Bose–Hubbard model on the maple-leaf lattice at fixed chemical potential: moment bootstrap

Each site of the infinite maple-leaf lattice (the 3.3.3.3.6 tiling, whose bonds form disjoint hexagons, disjoint triangles and dimers) holds any number of bosons, n = b†b. A site has 2 hexagon bonds, 2 triangle bonds and 1 dimer bond.
H = −Σ_hexagon (b_i†b_j + h.c.) − ¼ Σ_triangle (b_i†b_j + h.c.) − ¼ Σ_dimer (b_i†b_j + h.c.) + Σ n_i(n_i − 1) − (3/2) Σ n_i.
Bound e, the lowest energy per site over all particle numbers.

Bounds and proved ranges are rounded outwards (lower ends down, upper ends up). Gaps come from the rounded bounds.

For a first lower bound, dropping (b_i − b_j)†(b_i − b_j) ≥ 0 from every bond leaves n(n − 1) − (17/4)n on each site. For n = 0, 1, 2, … this convex function starts 0, −17/4, −13/2, −27/4, −5, −5/4, so e ≥ −27/4.

Trial states give the upper bounds −5.287 from a mean-field product with ⟨n⟩ = 2.38 and |⟨b⟩| = 1.49; −5.334 from a product of clusters of 4 sites.

The bootstrap works with the moments of a large periodic lattice's ground state, which stays a ground state when averaged over the space group, complex conjugation and the global phase. Let 1 be a neighbour of site 0 across a hexagon bond, 2 be a neighbour across a triangle bond and 3 be a neighbour across a dimer bond, and average over the choices. Then
e = −(3/2)⟨n⟩ + ⟨b†²b²⟩ − 2⟨b₀†b₁⟩ − ½⟨b₀†b₂⟩ − ¼⟨b₀†b₃⟩.
Minimizing this under constraints that the ground state obeys gives a lower bound. For any operators O, the matrix ⟨O†O′⟩ is positive (positivity), and ⟨[H, O]⟩ = 0 (stationarity). As no O can lower the energy, the matrix G(O, O′) = ½⟨O†[H, O′] + O′†[H, O]⟩ is positive too (stability). For example,
G(b, b) = (3/2)⟨n⟩ − 2⟨b†²b²⟩ + 2⟨b₀†b₁⟩ + ½⟨b₀†b₂⟩ + ¼⟨b₀†b₃⟩
G(b†, b†) = −3/2 + (5/2)⟨n⟩ + 2⟨b†²b²⟩ − 2⟨b₀†b₁⟩ − ½⟨b₀†b₂⟩ − ¼⟨b₀†b₃⟩
G(n, n) = 2⟨b₀†b₁⟩ + ½⟨b₀†b₂⟩ + ¼⟨b₀†b₃⟩
G(b², b²) = ⟨b†²b²⟩ − 4⟨b†³b³⟩ + 4⟨b₀†²b₀b₁⟩ + ⟨b₀†²b₀b₂⟩ + ½⟨b₀†²b₀b₃⟩
G(b†b², b†b²) = −½⟨b†²b²⟩ − (9/2)⟨b†³b³⟩ − 2⟨b†⁴b⁴⟩ + 4⟨b₀†²b₀b₁⟩ + ⟨b₀†²b₀b₂⟩ + ½⟨b₀†²b₀b₃⟩ + 2⟨b₀†³b₀²b₁⟩ + ½⟨b₀†³b₀²b₂⟩ + ¼⟨b₀†³b₀²b₃⟩
G(b†², b†²) = −2 + 20⟨n⟩ + 23⟨b†²b²⟩ + 4⟨b†³b³⟩ − 8⟨b₀†b₁⟩ − 2⟨b₀†b₂⟩ − ⟨b₀†b₃⟩ − 4⟨b₀†²b₀b₁⟩ − ⟨b₀†²b₀b₂⟩ − ½⟨b₀†²b₀b₃⟩
G(b, b†b²) = −½⟨b†²b²⟩ − 2⟨b†³b³⟩ + 2⟨b₀†²b₀b₁⟩ + ½⟨b₀†²b₀b₂⟩ + ¼⟨b₀†²b₀b₃⟩

The first rung is positivity for the operators 1, b₀², b₀³, and b, b† and n on site 0 and its 5 neighbours. Later rungs add stationarity and stability, which grow with the moments in use, and these groups of operators with their adjoints (not counting any that the first rung has):
hops (10 operators): b_i†b_j, n_j on bonds at site 0
far (48 operators): b within three steps
cubics (52 operators): b_i, n_i b_i, n_i b_j, b_i†b_j² on the hops' bonds
pairs (21 operators): b_i², b_i b_j there
quartics (31 operators): b_i†²b_i², b_i†²b_i b_j, n_i n_j there
integers: ⟨O†(n₀ − m)(n₀ − m − 1)O′⟩ is positive, for m = 0…3 and O of degree 2 or less
Each dual certificate is checked in interval arithmetic. Its residual is controlled by a priori bounds ⟨b†ᵏbᵏ⟩ ≤ 3.2, 6.7, 13, 26, … for k = 1, 2, …, which follow from G(bᵏ, bᵏ) ≥ 0.

Each row keeps the earlier constraints. Where there was a choice, the first column shows the gap that each candidate would leave, and the best was taken. Gaps to −5.334 are relative to the size of the best trial state's hopping energy, which is 6.14.
gap if added | added | moments | largest matrix | e ≥ | gap | seconds (other candidates excluded)
– | first rung | 19 | 7 | −6.891 | 25% | 0.02
– | stationarity and stability | 42 | 7 | −6.891 | 25% | 0.03
hops 4.8%, far 25%, cubics 7.3%, pairs 25%, quartics 19%, integers 23% | hops | 113 | 17 | −5.631 | 4.8% | 0.05
far 4.8%, cubics 3.3%, pairs 3.7%, quartics 3.1%, integers 4.6% | quartics | 843 | 48 | −5.522 | 3.1% | 1
far 3.0%, cubics 2.8%, pairs 3.1%, integers 3.0% | cubics | 2227 | 48 | −5.504 | 2.8% | 13
far 1.8%, pairs 2.8%, integers 2.8% | far | 4377 | 56 | −5.444 | 1.8% | 69
pairs 1.8%, integers 1.8% | pairs | 4377 | 56 | −5.444 | 1.8% | 66
– | integers | 4377 | 56 | −5.444 | 1.8% | 62
The last rung has 578 stationarity equations. Its gap is 3.7% without stability, 3.0% without cubics, 2.9%* without quartics, 2.8% without far, 2.5% without hops and still 1.8% without any one of stationarity, pairs or integers. An asterisk means that the solver stalled short of the optimum, and the entry is the best that was certified with those constraints or some of them.

Some optimal moments of the first and last rungs follow. They are uncertified, and quantities at an optimum use their unrounded values. Extremizing a moment on the last rung, with the energy held below the best trial state's, proves a range for it. A dash marks a first-rung moment that isn't in e, or a range that wasn't calculated.
moment | first rung | last rung | proved range
⟨n⟩ | 2.63 | 2.41 | 2.32 to 2.48
⟨b†²b²⟩ | 4.27 | 4.41 | 4.09 to 4.67
⟨b₀†b₁⟩ | 2.63 | 2.28 | 2.17 to 2.34
⟨b₀†b₂⟩ | 2.625 | 2.229 | –
⟨b₀†b₃⟩ | 2.625 | 2.231 | –
⟨n₀n₁⟩ | – | 5.581 | –
⟨b†³b³⟩ | – | 5.951 | –
At the last optimum, G(b, b†b²)² ≤ G(b, b) G(b†b², b†b²) reads 1.13² ≤ 1.03 × 5.35. The density is strictly between 2 and 3, which excludes a Mott insulator of integer filling. In all, −5.444 ≤ e ≤ −5.334. Fitted to the last rung's moments, the operator A ≈ b₀ + 0.3n₀b₀ − 0.58 Σ_hexagon b_j − 0.14 Σ_triangle b_j − 0.11 Σ_dimer b_j + 0.037n₀ Σ_hexagon b_j + 0.0059n₀ Σ_triangle b_j − 0.0021n₀ Σ_dimer b_j − 0.045 Σ_hexagon n_j b_j − 0.016 Σ_triangle n_j b_j − 0.014 Σ_dimer n_j b_j has ⟨A†A⟩ = 0.0011 before rounding, against 2.4 for its first term alone, so its square is a nearly tight constraint.

With stationarity, stability, hops, quartics and cubics added, at other chemical potentials:
coefficient of Σ n | e ≥ | trial state's e | ⟨n⟩
−1/2 | −3.35 | −3.19 | 1.72 to 2.00
−1 | −4.36 | −4.20 | 1.98 to 2.26
−2 | −6.78 | −6.59 | 2.50 to 2.77
−5/2 | −8.19 | −7.99 | 2.77 to 3.03